Proving Temple's hypothesis for ¹Σ⁺, ³Σ⁺ and ³Π in LiHe₂H⁶⁺ (line, R = 1.25 bohr)

Two electrons move in the continuum around fixed nuclei: He(1), He(2), Li and H lie on a line in that order, with spacing R, where R = 1.25. In atomic units Ĥ = h₁ + h₂ + 1/r₁₂, with h = −∇²/2 − 2/r_He(1) − 2/r_He(2) − 3/r_Li − 1/r_H. Energies omit the nuclear repulsion, 3/1.25 + 4/1.25 + 6/1.25 + 2/2.5 + 6/2.5 + 2/3.75 ≈ 14.133. The point group is C∞v, of whose rotations about the z axis only multiples of 45° are used to sort the states. In each of the sectors ¹Σ⁺ (totally symmetric), ³Σ⁺ and ³Π (transforming like x), the levels are E₀ ≤ E₁ ≤ …, with each multiplet counted once. How much repulsion must a bound on E₁ keep for Temple's inequality to bound E₀?

Bounds are rounded outwards (lower ones and ρ down, upper ones up). Gaps and widths come from the printed numbers, and the gaps are rounded up.

For a normalized ψ of K symmetrized correlated Gaussians, λ = ⟨Ĥ⟩ is an upper bound and r = (Ĥ − λ)ψ is the residual. If λ < ρ ≤ E₁, then (Ĥ − E₀)(Ĥ − ρ) ≥ 0, which gives Temple's E₀ ≥ λ − ‖r‖²/(ρ − λ). Even with half its kinetic energy, h is certified to stay above −14.2. So with T the electrons' kinetic energy and any s > 0, Ĥ + c ≥ (T + s)/2 for c = 28.4 + s/2. Dividing the product by Ĥ + c discounts the residual's short wavelengths, and gives the weighted bound E₀ ≥ λ − μ(ρ + c)/(ρ − λ) for a certified μ ≥ 2⟨r|(T + s)⁻¹|r⟩. Both norms are rounded up far enough to cover the rounding of λ.

The states of h below −2.19 are counted by the eigenvalues above 1 of its Birman–Schwinger kernel. Expanding that in 1540 Sturmians, with a bound on the rest, shows that eigenvalue number 16 is at most 0.964, so there are only 15: 7×σ + 3×π + δ. Gaussian orbitals |i⟩ approximate those, and 3×π + 5×σ + δ more, marked °, allow for correlation. Bounds on their residuals prove h ≥ Σ eᵢ|i⟩⟨i| − 2.19(1 − P), where P projects on all 28. These are the main ones used below, with their radius about the centre of charge, their mean inverse distance from each kind of centre (which shows where they sit) and their e:

orbital | √⟨r²⟩ | ⟨1/r_He(1)⟩ | ⟨1/r_He(2)⟩ | ⟨1/r_Li⟩ | ⟨1/r_H⟩ | e
1σ | 0.910 | 0.43 | 0.94 | 2.85 | 0.75 | −7.782
2σ | 1.06 | 0.99 | 1.96 | 0.95 | 0.43 | −6.097
3σ | 1.68 | 1.84 | 1.04 | 0.62 | 0.38 | −4.662
1π | 1.38 | 0.50 | 0.82 | 0.88 | 0.51 | −3.871
4σ | 2.0 | 0.39 | 0.54 | 1.00 | 1.33 | −3.674
2π | 1.8 | 0.62 | 0.69 | 0.65 | 0.48 | −3.012
6σ | 2.1 | 0.76 | 0.67 | 0.67 | 0.40 | −2.436
7σ | 2.8 | 0.64 | 0.53 | 0.44 | 0.44 | −2.287
3π | 2.5 | 0.45 | 0.53 | 0.52 | 0.46 | −2.270
4π° | 1.7 | 0.74 | 0.73 | 0.88 | 0.50 | −1.943
5π° | 1.9 | 0.57 | 0.88 | 0.93 | 0.49 | −1.520
10σ° | 2.1 | 0.84 | 1.04 | 0.71 | 0.93 | −1.205
11σ° | 2.0 | 0.73 | 0.64 | 1.61 | 0.84 | −0.746

Without repulsion a configuration has its bare energy, the sum of its e. A state with an electron outside P is only known to lie above −7.782 − 2.19 = −9.972, a ceiling on every bound from these orbitals. Bazley's projection restores part of the repulsion: by Cauchy–Schwarz, 1/r₁₂ is at least the operator that is (Q r₁₂ Q)⁻¹ on a set Q of configurations and 0 elsewhere, so that replacement lowers every level. A bound is set either by an eigenvalue of the matrix inside Q or by something left outside. Q starts from the lowest two configurations. Each later step adds the lowest one outside if that holds the bound down, and otherwise the one that gains most at that step. The first few give a certificate: with their bare energies D on a diagonal and a rounded matrix M ≥ Q r₁₂ Q, completing squares in D + M⁻¹ − x leaves as many negative ones as there are eigenvalues below x. That is done with the exact M⁻¹ and shown rounded, without terms under 0.0005, and rounding M and x can leave it a little below the table's row for the same configurations. The conclusions use each table's last row, and not these short certificates. Each table also shows how far below λ the two bounds on E₀ fall with that ρ, rounded up.

¹Σ⁺ has 12·13/2 (σ⊗σ) + 6·7/2 (π⊗π) + 2·3/2 (δ⊗δ) = 102 configurations. With K = 256 (61 s), λ = −14.015372, ‖r‖² = 0.513, s = 5, c = 30.9 and μ = 1.24×10⁻⁵.

added to Q | its bare energy | ρ set by | ρ | ρ − λ | Temple gap | weighted gap
nothing |  | 1σ 2σ | −13.879 | 0.136372 | 3.77 | 0.001548
(1σ)² | −7.782 − 7.782 = −15.564 | 1σ 2σ | −13.879 | 0.136372 | 3.77 | 0.001548
1σ 2σ | −7.782 − 6.097 = −13.879 | Q's matrix | −13.093 | 0.922372 | 0.557 | 0.000240
1σ 3σ | −7.782 − 4.662 = −12.444 | Q's matrix | −13.052 | 0.963372 | 0.533 | 0.000230
1σ 6σ | −7.782 − 2.436 = −10.218 | Q's matrix | −13.042 | 0.973372 | 0.528 | 0.000228
1σ 11σ° | −7.782 − 0.746 = −8.528 | Q's matrix | −13.033 | 0.982372 | 0.523 | 0.000226
(2σ)² | −6.097 − 6.097 = −12.194 | Q's matrix | −13.026 | 0.989372 | 0.519 | 0.000225
all 102 |  | Q's matrix | −12.966 | 1.049372 | 0.489 | 0.000212

Dropping the repulsion already gives ρ > λ. For the first three, with x = −13.054:

rows of M | rows of M⁻¹, to four decimals | diagonal of D + M⁻¹ − x
0.790  −0.218  0.005 | 1.3276  0.2250  0.0498 | −1.1824
−0.218  1.396  −0.495 | 0.2250  0.8197  0.1923 | −0.0053
0.005  −0.495  2.104 | 0.0498  0.1923  0.5204 | 1.1304

The quadratic form is about −1.182(v₁ − 0.190v₂ − 0.042v₃)² + 1.133(v₃ + 0.178v₂)² + 0.0015v₂². Outside Q nothing is below (2σ)² at −12.194, so E₁ ≥ −13.054, against the table's −13.052.

³Σ⁺ has 12·11/2 (σ⊗σ) + 6·5/2 (π⊗π) + 2·1/2 (δ⊗δ) = 82 configurations. With K = 256 (58 s), λ = −13.190400, ‖r‖² = 0.402, s = 5, c = 30.9 and μ = 1.59×10⁻⁵.

added to Q | its bare energy | ρ set by | ρ | ρ − λ | Temple gap | weighted gap
nothing |  | 1σ 3σ | −12.444 | 0.746400 | 0.539 | 0.000394
1σ 2σ | −7.782 − 6.097 = −13.879 | 1σ 3σ | −12.444 | 0.746400 | 0.539 | 0.000394
1σ 3σ | −7.782 − 4.662 = −12.444 | Q's matrix | −11.947 | 1.243400 | 0.324 | 0.000243
1σ 6σ | −7.782 − 2.436 = −10.218 | Q's matrix | −11.938 | 1.252400 | 0.321 | 0.000241
1σ 7σ | −7.782 − 2.287 = −10.069 | Q's matrix | −11.929 | 1.261400 | 0.319 | 0.000240
1σ 10σ° | −7.782 − 1.205 = −8.987 | Q's matrix | −11.924 | 1.266400 | 0.318 | 0.000239
2σ 3σ | −6.097 − 4.662 = −10.759 | Q's matrix | −11.921 | 1.269400 | 0.317 | 0.000238
all 82 |  | Q's matrix | −11.897 | 1.293400 | 0.311 | 0.000234

Dropping the repulsion already gives ρ > λ. For the first three, with x = −11.938:

rows of M | rows of M⁻¹, to four decimals | diagonal of D + M⁻¹ − x
1.612  −0.401  −0.087 | 0.6542  0.1272  0.0415 | −1.2868
−0.401  2.156  −0.289 | 0.1272  0.4967  0.0685 | −0.0093
−0.087  −0.289  2.258 | 0.0415  0.0685  0.4532 | 2.1732

The quadratic form is about 2.173(v₃ + 0.019v₁ + 0.032v₂)² − 1.288(v₁ − 0.098v₂)² + 0.0008v₂². Outside Q nothing is below 1σ 4σ at −11.456, so E₁ ≥ −11.938.

³Π has 12·6 (σ⊗π) + 6·2 (π⊗δ) = 84 configurations. With K = 256 (88 s), λ = −10.91937, ‖r‖² = 0.368, s = 10, c = 33.4 and μ = 5.20×10⁻⁵. This ψ also reaches ³Φ, which Bazley's bound puts above −9.972.

added to Q | its bare energy | ρ set by | ρ | ρ − λ | Temple gap | weighted gap
nothing |  | 1σ 2π | −10.794 | 0.12537 | 2.94 | 0.00938
1σ 1π | −7.782 − 3.871 = −11.653 | 1σ 2π | −10.794 | 0.12537 | 2.94 | 0.00938
1σ 2π | −7.782 − 3.012 = −10.794 | Q's matrix | −10.268 | 0.65137 | 0.565 | 0.00185
1σ 5π° | −7.782 − 1.520 = −9.302 | Q's matrix | −10.246 | 0.67337 | 0.547 | 0.00179
1σ 4π° | −7.782 − 1.943 = −9.725 | Q's matrix | −10.238 | 0.68137 | 0.541 | 0.00177
2σ 4π° | −6.097 − 1.943 = −8.040 | Q's matrix | −10.237 | 0.68237 | 0.540 | 0.00177
2σ 3π | −6.097 − 2.270 = −8.367 | Q's matrix | −10.235 | 0.68437 | 0.538 | 0.00177
all 84 |  | Q's matrix | −10.221 | 0.69837 | 0.527 | 0.00173

Dropping the repulsion already gives ρ > λ. For the first three, with x = −10.247:

rows of M | rows of M⁻¹, to four decimals | diagonal of D + M⁻¹ − x
1.516  −0.262  −0.061 | 0.6788  0.1002  0.0467 | −0.7272
−0.262  1.987  −0.454 | 0.1002  0.5478  0.1369 | 0.0008
−0.061  −0.454  1.861 | 0.0467  0.1369  0.5723 | 1.5173

The quadratic form is about 1.517(v₃ + 0.031v₁ + 0.090v₂)² − 0.729(v₁ − 0.132v₂)² + 0.0010v₂². Outside Q nothing is below 1σ 3π at −10.052, so E₁ ≥ −10.247, against the table's −10.246.

Below, E₀ is enclosed by λ and the smallest gap. Separate Ritz calculations bound E₁ from above. The width of E₀'s enclosure is given relative to the ionization energy (the ion's ground energy, from a separate trial function, less this level's upper bound: −7.780 + 14.015 = 6.235 for ¹Σ⁺, −7.780 + 13.190 = 5.410 for ³Σ⁺, −7.780 + 10.919 = 3.139 for ³Π).

sector | leading configurations of E₀ → E₁ (uncertified) | E₀ | width | E₁ | E₁ − E₀
¹Σ⁺ | (1σ)² (89%) → 1σ 2σ (83%) | [−14.015584, −14.015372] | 0.0034% | [−12.966, −12.891] | [1.049, 1.125]
³Σ⁺ | 1σ 2σ (98%) → 1σ 3σ (97%) | [−13.190634, −13.190400] | 0.0043% | [−11.897, −11.880] | [1.293, 1.311]
³Π | 1σ 1π (96%) → 1σ 2π (95%) | [−10.92110, −10.91937] | 0.055% | [−10.221, −10.190] | [0.698, 0.732]

The lowest triplet is ³Σ⁺, as the same methods give ³Π ≥ −10.92110 and at least −9.972 in every other sector.